Barta bounds for the 4fφ level of SN²²⁺ at R = 0.6

An electron in ℝ³ has H = −½Δ − 16/r_A − 7/r_B in atomic units, with A and B fixed 0.6 apart. With ξ = (r_A+r_B)/0.6 and η = (r_B−r_A)/0.6, 4fφ is ρ³e^(3iφ)f(ξ)g(η), in cylindrical ρ and φ, where f has no node and g has no node. We enclose its energy E without any integral.

Bounds are rounded outwards (lower ones down, upper ones up). Gaps come from the printed bounds.

The atomic ψ = ρ³e^(3iφ)exp(−4r_A) has Hψ/ψ = −8 − 7/r_B, which has no floor. With both cusps, ρ³e^(3iφ)exp(−4r_A − (7/4)r_B) has Hψ/ψ = −305/32 − 7cos θ, where AB subtends θ at the electron, so −529/32 ≤ E ≤ −81/32.

For E = −(50/9)p², 2r_Ar_B(H−E) acts on fg as the sum of
X = −(ξ²−1)∂² − 8ξ∂ + p²(ξ²−1) − 13.8ξ and Y = −(1−η²)∂² + 8η∂ + p²(1−η²) − 5.4η.
X's lowest eigenvalue α and Y's lowest β grow with p and cancel at 4fφ, so α + β ≥ 0 at some p proves E ≥ −(50/9)p². By Barta's inequality they lie within the ranges of Xf/f and Yg/g for positive trial functions.

From below, take p = 1.64, t = (ξ−1)/(ξ+1) in [0,1), and f = (ξ+1)^(0.21) e^(−1.64ξ)h(t). Then Xf/f has the term (3.28×4.21 − 13.8)ξ ≥ 0.0088, and the rest is −1.5288 − 0.6741t − [t(1−t)²h″ + (4 − 8.14t − 2.42t²)h′]/h. Put h = exp(∫v dt) with v = 0.06. That makes the rest
−1.7688 − 0.1893t + 0.1524t² − 0.0036t³,
whose turning and end values are −1.7688 at t = 0, −1.8285 at 0.64 and −1.8093 at 1. Adding the ξ term's 0.0088, α ≥ −1.820.
Put g = exp(∫v dη) with v = 0.7 + 0.27η. Then Yg/g = 2.6896 − 5.4η − 2.6896η² − (1−η²)(0.76 + 0.378η + 0.0729η²) + 8η(0.7 + 0.27η)
= 1.9296 − 0.178η + 0.1575η² + 0.378η³ + 0.0729η⁴,
whose turning and end values are 1.9600 at η = −1, 2.0212 at −0.63, 1.9008 at 0.27 and 2.3600 at 1. So β ≥ 1.900, α + β ≥ 0.08, and E ≥ −(50/9)(1.64)² ≥ −14.95. Here and below, coefficients are shown rounded, but each step and value uses the exact ones.

From above, take p = 1.625, and f = (ξ+1)^(0.24) e^(−1.625ξ)h(t). Then Xf/f has the term (3.25×4.24 − 13.8)ξ ≤ −0.02, and the rest is −1.74 − 0.7776t − [t(1−t)²h″ + (4 − 8.02t − 2.48t²)h′]/h. Put h = exp(∫v dt) with v = 0.08. That makes the rest
−2.06 − 0.1424t + 0.2112t² − 0.0064t³,
whose turning and end values are −2.0600 at t = 0, −2.0843 at 0.34 and −1.9976 at 1. Adding the ξ term's −0.02, α ≤ −2.017.
Put g = exp(∫v dη) with v = 0.71 + 0.2η. Then Yg/g = 2.6406 − 5.4η − 2.6406η² − (1−η²)(0.7041 + 0.284η + 0.04η²) + 8η(0.71 + 0.2η)
= 1.9365 − 0.004η − 0.3765η² + 0.284η³ + 0.04η⁴,
whose turning and end values are 1.3200 at η = −1, 1.9365 at −0.01, 1.8539 at 0.78 and 1.8800 at 1. So β ≤ 1.937, α + β ≤ −0.08, and E ≤ −(50/9)(1.625)² ≤ −14.67.

At p = 1.64, α's floor −1.820 becomes −2.20 without the coefficient 0.06. At p = 1.64, β's floor 1.900 becomes −3.24 without the coefficient 0.7 and −0.20 without the coefficient 0.27. Without (ξ+1)^(0.21), Xf/f would fall like −0.68ξ and give no bound.

Tuning p and the polynomials in the two exponents, of the listed degrees in t and η, gives these bounds on E. It starts from a fit to the finite-difference results below. The slack is how far the floors lie under α and β at the true p.
degrees | lower | upper | gap/(−E) | slack under α, β | time
0, 0 | −23.8 | −11.5 | 83% | 0.4, 7 | 4 ms
0, 1 | −16.6 | −14.3 | 16% | 0.4, 2 | 30 ms
1, 2 | −14.865 | −14.786 | 0.53% | 0.002, 0.04 | 70 ms
1, 3 | −14.839 | −14.807 | 0.22% | 0.002, 0.0003 | 60 ms
2, 4 | −14.83715 | −14.83654 | 0.0041% | 0.0002, 0.0002 | 70 ms
3, 6 | −14.8368652 | −14.8368561 | 6.1×10⁻⁵% | 1×10⁻⁶, 1×10⁻⁶ | 80 ms

Finite differences, uncertified, give E ≈ −14.8369 and α = −β ≈ −1.926. At degree 2, the best Yg/g touches its floor at −1.00 (weight 0.08) and 0.27 (weight 0.92), the weights being the Lagrange multipliers of the search for the highest floor. As a distribution these have ⟨η⟩ = 0.17 and ⟨η²⟩ = 0.15, against the true 0.16 and 0.13.